Quantum energy of a crystal with the half-Heusler structure at T = 1/4

An infinite crystal has lattice vectors (0, 2, 2), (2, 0, 2) and (2, 2, 0), with A of mass 4 at (0, 0, 0), B of mass 1 at (1, 1, 1) and C of mass 8 at (2, 2, 2). Each pair along a unit vector n has energy ½κ(n·(u − u′))² in its displacements, with κ = 6 at distance √3 and κ = 1 at distance 2. With ħ and Boltzmann's constant 1, bound W, the excess of the quantum over the classical mean energy per mode.

Bounds are rounded outwards (lower ones down, upper ones up), and the gaps between them come from the printed numbers.

W is the mean of g = T(y coth y − 1), y = 2√x, over the eigenvalues x = ω² of D, the matrix of force constants with each row divided by the mass of its site. As a sum of 2Tx/(x + ν²) over Matsubara frequencies ν, g(x) has derivatives of alternating sign. Since (a − b)² ≤ 2a² + 2b² for each spring, x is at most twice the highest ω² of one atom with the rest clamped, so x ≤ 32.

Site A has four springs of 6 to mass 1 and six springs of 1 to mass 8, so its own block of D has eigenvalues 5/2, 5/2, 5/2 and it adds to tr D² 3×(5/2)² + 4×9 + 6×1/32 = 879/16.
Site B has four springs of 6 to mass 8 and four springs of 6 to mass 4, so its own block of D has eigenvalues 16, 16, 16 and it adds to tr D² 3×16² + 4×9/2 + 4×9 = 822.
Site C has four springs of 6 to mass 1 and six springs of 1 to mass 4, so its own block of D has eigenvalues 5/4, 5/4, 5/4 and it adds to tr D² 3×(5/4)² + 4×9/2 + 6×1/32 = 183/8.

For k = 0, 1, …, the moments mₖ = ⟨xᵏ⟩ begin 1, 79/12, 4799/48, 163001/96, 350317/12, then about 502895. The means of (32 − x)xᵏ begin 305/12, 1771/16, 48045/32, 301687/12, then about 431283. These means, and the rules and series below, use the unrounded moments.

A Gauss, Radau or Lobatto rule replaces the spectrum by a few weighted nodes with the same moments up to order K, fixing none, one or both ends of x's range as nodes. The others are the roots of a polynomial that is orthogonal under the weight which vanishes at those ends. The rule integrates a Hermite interpolant of g, whose remainder has one sign, so rules with a node at 0 give lower bounds and the others upper bounds.
K = 1: Lobatto gives (305/384) g(0) + (79/384) g(32), so W ≥ 0.530.
   Gauss gives g(79/12), so W ≤ 1.033.
K = 2: Radau gives 0.5665 g(0) + 0.4335 g(4799/316), so W ≥ 0.736.
   Radau gives 0.9194 g(4.355) + 0.08061 g(32) ≈ 0.730 + 0.208, so W ≤ 0.938.
K = 3: Lobatto gives 0.53927 g(0) + 0.44263 g(13.564) + 0.018104 g(32) ≈ 0 + 0.704 + 0.047, so W ≥ 0.751.
   Gauss, from the roots of 130496x² − 2395540x + 2723757, gives 0.66300 g(1.2178) + 0.3370 g(17.14) ≈ 0.2090 + 0.6133, so W ≤ 0.823.
K = 4: Radau, from the roots of x² − 18.973715x + 30.235308, gives 0.17543 g(0) + 0.49243 g(1.756) + 0.3321351 g(17.21765) ≈ 0 + 0.2064 + 0.6060, so W ≥ 0.8124.
   Radau, from the roots of x² − 18.2486x + 20.3994, gives 0.66075 g(1.1963) + 0.338727 g(17.052) + 0.000525625 g(32) ≈ 0.2054 + 0.6147 + 0.0014, so W ≤ 0.8215.

Gaps are relative to the last row's midpoint, W ≈ 0.815, and some odd K are skipped.
K | W ≥ | W ≤ | gap/W
5 | 0.8132 | 0.8174 | 0.52%
6 | 0.8141 | 0.8166 | 0.31%
7 | 0.8143 | 0.8154 | 0.13%
8 | 0.81520 | 0.81534 | 0.017%
10 | 0.815224 | 0.815251 | 0.0033%
12 | 0.8152407 | 0.8152435 | 0.00034%
These rules and 12 exact moments took 1 s. The Wigner–Kirkwood series begins 79/36 − 4799/540 + 163001/2835 − 5605072/14175 ≈ −344.6, with growing terms. Over a range of T, K = 8 gives:
T | W ≥ | W ≤
1 | 0.449075 | 0.449076
1/2 | 0.653181 | 0.653183
1/4 | 0.81520 | 0.81534
1/8 | 0.9231 | 0.9251
1/16 | 0.9815 | 0.9867

Taking diagonal elements on A alone, with moments 1, 5/2, 293/16, 17217/64, 2342837/512, 81272201/1024, …, bounds its kinetic energy per coordinate: 0.36108539 ≤ ⟨p²/2m⟩ ≤ 0.36108640, where classically it is 1/8.